Seven pairs in 14 random-matrix levels, with a repulsion that is offset near the Fermi level

A grain has 14 twofold levels at ε₁, …, ε₁₄ = 0, 0.7, 1.8, 3, 3.6, 5.9, 6.1, 7.7, 8.4, 9.5, 9.9, 11.5, 12.1, 13. With b_i† creating a pair in level i and n_i = b_i†b_i = 0 or 1, H = Σ 2ε_i n_i − Σ G_ij b_i†b_j, where G_ij = 0 if both i and j lie in 6…9, and −0.4 otherwise. Bound the lowest energy E of 14 electrons that are all paired (3,432 states).

After allowing for any numerical error, bounds are rounded outwards (lower ones down, upper ones up). Gaps come from the printed numbers.

The best single filling of seven levels gives E ≤ 42.2 + 2 = 44.2. Second-order perturbation theory lowers that by 0.4²/7.2 + 0.4²/7.6 + 0.4²/7.8 + 0.4²/8 + … (45 terms) ≈ 0.521, to 43.679, which the bounds below show to be under E. ⟨H⟩ is linear in the positive matrix P_ij = ⟨b_i†b_j⟩ of trace 7, and a single pair's energies are ≥ 0.22, 1.68, 3.89, 6.25, …, so E ≥ 7·0.22 = 1.54. Yang's cap of 7·8/14 = 4 on P's eigenvalues gives E ≥ 4·0.22 + 3·1.68 ≥ 5.92.

Projected BCS gives E ≤ 43.8411 and diagonalization gives E ≤ 43.7808, a gain of 0.4192 on the single filling, and gaps are shares of that. Minimizing ⟨H⟩ under more and more conditions that every state obeys (⪰ 0 marks a Gram matrix) gives lower bounds:
(1) P ⪰ 0, ⟨n_i⟩ ≤ 1 and Σ⟨n_i⟩ = 7 (105 moments, 40 ms): E ≥ 40.2776, gap 836%. This optimum has |P(6,7)| = 0.96, above √((1 − ⟨n₆⟩)(1 − ⟨n₇⟩)) = √((1 − 1.00)(1 − 0.92)), which (2) forbids.
(2) Holes, ⟨b_i b_j†⟩ ⪰ 0 (105 moments, 40 ms): E ≥ 43.7783, gap 0.60%.
(3) Positive density matrices for all 91 sets of two levels (196 moments, 0.3 s): E ≥ 43.7783, no gain to these digits.
(4) ⟨n_i n_j⟩ ⪰ 0 and Σ_j ⟨n_i n_j⟩ = 7⟨n_i⟩ (196 moments, 0.3 s): E ≥ 43.7783, no gain to these digits.
(5) The 28 matrices ⟨m b_i†b_j + (1 − m) b_j b_i†⟩ ⪰ 0, with m = n_k or 1 − n_k and i, j ≠ k (196 moments, 0.4 s): E ≥ 43.7783, no gain to these digits.
(6) Both halves of (5) separately, with Σ_(k≠i,j) ⟨n_k b_i†b_j⟩ = 6 P_ij for i ≠ j (1,288 moments, 2 s): E ≥ 43.7790, gap 0.43%.
At (5), dropping (2) gives 43.7486, (3) gives 43.7783 and (4) gives 43.7783.

Some of the moments at some of these optima (uncertified), beside the trial states':
optimum | (1) | (2) | (4) | projected BCS | diagonalization
⟨n₁⟩ | 1.00 | 1.00 | 1.00 | 1.00 | 1.00
⟨n₄⟩ | 1.00 | 1.00 | 1.00 | 1.00 | 1.00
⟨n₅⟩ | 1.00 | 0.99 | 0.99 | 1.00 | 0.99
⟨n₆⟩ | 1.00 | 0.99 | 0.99 | 1.00 | 0.99
⟨n₇⟩ | 0.92 | 0.99 | 0.99 | 1.00 | 0.99
⟨n₈⟩ | 0.05 | 0.01 | 0.01 | 0.004 | 0.01
⟨n₉⟩ | 0.03 | 0.01 | 0.01 | 0.003 | 0.01
⟨n₁₀⟩ | 0.00 | 0.01 | 0.01 | 0.004 | 0.01
⟨n₁₁⟩ | 0.00 | 0.01 | 0.01 | 0.004 | 0.01
⟨n₁₄⟩ | 0.00 | 0.002 | 0.002 | 0.002 | 0.002
P(7,1) | −0.49 | 0.001 | 0.001 | 0.003 | 0.001
P(7,6) | 0.96 | 0.01 | 0.01 | 0.004 | 0.01
P(7,8) | 0.22 | 0.04 | 0.04 | −0.03 | 0.04
P(7,9) | 0.16 | 0.03 | 0.03 | −0.02 | 0.02
P(7,14) | 0.00 | −0.02 | −0.02 | −0.02 | −0.02
P's top eigenvalue | 3.11 | 1.03 | 1.03 | 1.04 | 1.03

So E is 43.7790 to 43.7808, with the lower bound from step (6), whose own certificate isn't printed. Other sectors are bounded by separate runs of step (6) and of the trial states. With levels 7 and 8 blocked by single electrons (energy 6.1 + 7.7) and six pairs in the rest, the total is 45.5042 to 45.5050. Breaking that pair changes the energy by 1.7234 to 1.7260, against 1.6 without interaction. With levels 6 and 8 blocked by single electrons (energy 5.9 + 7.7) and six pairs in the rest, the total is 45.7018 to 45.7026. Breaking that pair changes the energy by 1.9210 to 1.9236, against 1.8 without interaction.